Local energies of the quantum Ashkin–Teller chain

Each cell n ∈ ℤ has two spins ½, with Pauli matrices (Xₙ, Yₙ, Zₙ) and (X′ₙ, Y′ₙ, Z′ₙ), and

H = Σₙ [−ZₙZₙ₊₁ − Z′ₙZ′ₙ₊₁ − Xₙ − X′ₙ − 1.5 (ZₙZ′ₙZₙ₊₁Z′ₙ₊₁ + XₙX′ₙ)].

Bound the ground-state energy per cell, e, by Barta's inequality with Jastrow functions.

Bounds are rounded outwards (lower ones down, upper ones and ⟨H⟩ up), but a fraction's decimal after ≈ is rounded to the nearest. Gaps come from the printed bounds.

No off-diagonal element in the z basis is positive. The ground state is then nonnegative, so for any ψ > 0, e is an average of the local energy Hψ/ψ per cell over configurations, and at least its minimum. A pattern lists the sites in the order 1, 1′, 2, … and repeats.

For ψ = 1 the local energy is −7 on ↑↑, −2 on ↑↑↑↓, −3 on ↑↑↓↓, −11/3 on ↑↑↑↑↑↓ and −13/3 on ↑↑↑↑↓↓, and a search of all patterns finds nothing lower than −7.

For ψ = Πₙ u^((1/2) (ZₙZₙ₊₁ + Z′ₙZ′ₙ₊₁)), lowering Zₙ multiplies ψ by u^(−Zₙ₋₁ − Zₙ₊₁); lowering Z′ₙ, by u^(−Z′ₙ₋₁ − Z′ₙ₊₁); lowering Zₙ and lowering Z′ₙ, by u^(−Zₙ₋₁ − Z′ₙ₋₁ − Zₙ₊₁ − Z′ₙ₊₁); lowering Zₙ and raising Z′ₙ, by u^(−Zₙ₋₁ + Z′ₙ₋₁ − Zₙ₊₁ + Z′ₙ₊₁) (with the values before the move).

pattern | local energy | at u = 6/5
↑↑ | −3.5 − 1.5u⁻⁴ − 2u⁻² | −5.6123
↑↑↑↓ | −u⁻² − u² | −2.1344
↑↑↓↓ | 0.5 − 2u² − 1.5u⁴ | −5.4904
↑↑↑↑↑↓ | −4/3 − 2u⁻² − (1/3)u² | −3.2022
↑↑↑↑↓↓ | −19/6 − (2/3)u² − 0.5u⁴ | −5.1635

Each piece of the local energy depends on at most six consecutive spins, so a configuration is a path through overlapping words, and the lowest is a cycle. The table shows a few, including the lowest from a search of them all, the pattern ↑↑, so e ≥ −4849/864 ≈ −5.6123.

A matrix-product state of bond dimension 32 gives e ≤ −4.187. Each row below optimizes one factor for every product of z components of its type and of even degree. Distances count places in the order above. The factors printed above were simplified, so a row of the same type can do better. A gap is the distance to −4.187 as a fraction of |e| ≈ 4.187.

products | factors | e ≥ | gap | some lowest patterns | ⟨H⟩ in ψ | time
pairs, distance ≤ 1 | 2 | −7 | 67% | ↑↑, ↓↑ | −3.49999 | 0.01 s
pairs, distance ≤ 2 | 4 | −5.584 | 33% | ↑↑, ↓↑, ↑↑↓↓ | −3.752 | 0.02 s
pairs, distance ≤ 3 | 6 | −5.584 | 33% | ↑↑, ↓↑, ↑↑↓↓ | −3.752 | 0.01 s
pairs, distance ≤ 4 | 8 | −5.409 | 29% | ↑↑, ↓↑, ↑↑↑↑↓↓ | −3.758 | 0.04 s
pairs, distance ≤ 5 | 10 | −5.409 | 29% | ↑↑, ↓↑, ↑↑↑↑↓↓ | −3.758 | 0.07 s
pairs, distance ≤ 6 | 12 | −5.371 | 28% | ↑↑, ↓↑, ↑↑↑↑↑↑↓↓ | not computed | 0.6 s
degree ≤ 4, distance ≤ 3 | 8 | −4.640 | 11% | ↑↑, ↓↑, ↑↑↑↓ | −4.082 | 0.04 s
degree ≤ 4, distance ≤ 4 | 16 | −4.507 | 7.6% | ↑↑, ↓↑, ↑↑↑↓ | −4.119 | 0.1 s

So local energies and that state give −4.507 ≤ e ≤ −4.187. The lower bound comes from the optimized factors of the row “degree ≤ 4, distance ≤ 4”, by a separate certificate that is not printed. For comparison, locally translation-invariant density matrices on seven spins give e ≥ −4.304 (0.4 s), a gap of 0.117, which is 2.7 times narrower than the 0.320 of local energies. Altogether, with those density matrices, −4.304 ≤ e ≤ −4.187.